A donor in a parabolic well

The confinement has ω_z = 0.25. In effective atomic units and without spin, H = ½p² + 0.03125z² − 1/r. Enclose E, the lowest level with L_z = m = 1 and odd parity under z → −z, in the 3D continuum.

Bounds, including intermediate ones, are rounded outwards (lower ones down, upper ones up), and each ε up to which W ≥ 0 is proved is rounded down. Gaps and percentages come from the printed numbers.

Expanded, H = H₀ − 1/r with H₀ = ½p² + 0.03125z². Its spectrum in the sector starts at E₀ = 1.5·0.25 = 0.375.

Dropping the harmonic terms leaves the Coulomb level n = 3, so E ≥ −1/18. Giving 0.23p² to the attraction puts its level n = 3 at −(1/18)/0.46. Then H₀ − 0.23p² starts at 0.375·√0.54 ≥ 0.2755. Together, E ≥ 0.1547. From above, the trial function r² e^(−λr) with nℓ = 3d has ⟨H⟩ = 0.5λ² − (1/3)λ + 0.1875/λ², and λ = 0.88 gives E ≤ 0.3360.

To prove E ≥ ε, show that H − ε has no negative eigenvalue. For a share t of the kinetic energy, write H − ε = [t(p² + λ²)/2 − 1/r] + W. The bracket is diagonal in the Sturmians, which are Coulomb functions with the common exponent λ and ⟨1/r⟩ = 1. Its entries are tλn − 1, with n = radial nodes + ℓ + 1, so only the first few are negative. If W ≥ 0, then W ≥ WP(PWP)⁻¹PW for any projector P (Aronszajn), and with P on a few Sturmians that leaves a finite matrix. For one function φ, with w = ⟨s, Wφ⟩ on each Sturmian s, the determinant changes sign, so that one negative eigenvalue is lifted, if ⟨φ, Wφ⟩ + Σw²/(tλn − 1) < 0. Sturmians left out of a table have w = 0.

Take t = 0.27, λ = 1 and ε = 0.185. Then H₀ − 0.135p² starts at 0.375·√0.73 ≥ 0.32040. That is at least ε + tλ²/2 = 0.32, so W ≥ 0. For the single Sturmian φ with nℓ = 3d,
  Wφ = [2.19/r − 0.685 + 0.03125z²]φ.
The table has each operator's element between s and φ at λ = 1. By scaling, w is their sum with the weights −0.685 and 0.03125, plus 2.19 for s = φ.
s (nℓ) | overlap | z² | w | tλn − 1 | w²/(tλn − 1)
3d | 3 | 18 | 0.6975 | −0.19 | −2.561
4d | −√6/2 | −9√6 | 0.1500 | 0.08 | 0.2813
5d | 0 | 18√21/7 | 0.3682 | 0.35 | 0.3873
5g | 0 | 30√14/7 | 0.5011 | 0.35 | 0.7174
6d | 0 | −9√14/14 | −0.07517 | 0.62 | 0.009114
6g | 0 | −6√35/7 | −0.1585 | 0.62 | 0.04052
The last column and ⟨φ, Wφ⟩ = 0.6975 add up to −0.43 < 0. That lifts the bracket's only negative entry, so E ≥ 0.185.

Now P takes all Sturmians with n ≤ N. The upper bound is Rayleigh–Ritz's in the same shells, with its own λ, and both are checked in interval arithmetic.
N | functions | λ | t | lower | upper | gap/binding | seconds, given λ
3 | 1 | 0.95 | 0.28 | 0.187 | 0.337 | 1.1 | 0.02
4 | 2 | 0.75 | 0.36 | 0.198 | 0.318 | 0.90 | 0.02
5 | 4 | 1 | 0.23 | 0.214 | 0.267 | 0.40 | 0.02
7 | 9 | 1.2 | 0.16 | 0.228 | 0.2499 | 0.16 | 0.02
9 | 16 | 1.2 | 0.15 | 0.2372 | 0.2448 | 0.057 | 0.01
12 | 30 | 1.2 | 0.146 | 0.2405 | 0.24293 | 0.018 | 0.03
16 | 56 | 1.2 | 0.145 | 0.24192 | 0.242221 | 0.0023 | 0.04
22 | 110 | 1.5 | 0.1 | 0.242121 | 0.2421381 | 1.3e-4 | 0.04
30 | 210 | 1.5 | 0.1 | 0.24213458 | 0.242134894 | 2.4e-6 | 0.1
42 | 420 | 2 | 0.06 | 0.2421348468 | 0.2421348482 | 1.1e-8 | 0.5
The binding energy obeys 0.1328651518 ≤ E₀ − E ≤ 0.1328651532, and relative gaps use its lower end. The earlier lower bounds fall short of the best upper one by 224% (free atom), 66% (shared kinetic energy) and 43% (one-function projection).

Keeping only the lowest angular momenta, at N = 22 and the same λ, with t searched afresh:
max ℓ | its weight in ψ at N = 42 (uncertified) | lower | upper
2 | 0.7300 | 0.176 | 0.313
4 | 0.2034 | 0.216 | 0.262
6 | 0.0501 | 0.230 | 0.2487
8 | 0.0123 | 0.2377 | 0.2444
10 | 0.0031 | 0.2403 | 0.24289

At N = 22 and λ = 1.5, a small t leaves more Sturmians with tλn < 1, and a large t makes W ≥ 0 fail sooner:
t | 1/(tλ) | W ≥ 0 is proved up to ε = | lower
0.01 | 66.7 | 0.3618 | none found
0.03 | 22.2 | 0.3355 | −0.12
0.06 | 11.1 | 0.2960 | 0.242080
0.1 | 6.67 | 0.2432 | 0.242121
0.2 | 3.33 | 0.1104 | 0.110

The best Ritz function's moments (uncertified), with the first trial's in brackets, are ⟨1/r⟩ ≈ 0.213 (0.293), ⟨x² + y²⟩ ≈ 28.2 (10.3) and ⟨z²⟩ ≈ 5.58 (7.75).

Other levels, bounded the same way:
sector | level | lower | upper | level − E ≥ | ≤
m = 0, even in z | 1 | −0.47290 | −0.47288 | −0.71504 | −0.71501
m = 0, odd in z | 1 | 0.09034 | 0.09037 | −0.15180 | −0.15176
m = 1, even in z | 1 | −0.04604 | −0.04603 | −0.28818 | −0.28816

The sector's lowest level of H + gz² is concave in g, and its slope is the mean ⟨z²⟩. So the chords between lower bounds at ±g and E ≤ 0.2421348482 enclose that mean.
g | lower at g | lower at −g | mean ≥ | ≤
0.009 | 0.2893848036 | 0.1880242620 | 5.24 | 6.02
0.0009 | 0.2471223740 | 0.2370803530 | 5.541 | 5.617
0.00009 | 0.2426365677 | 0.2416324564 | 5.5746 | 5.5822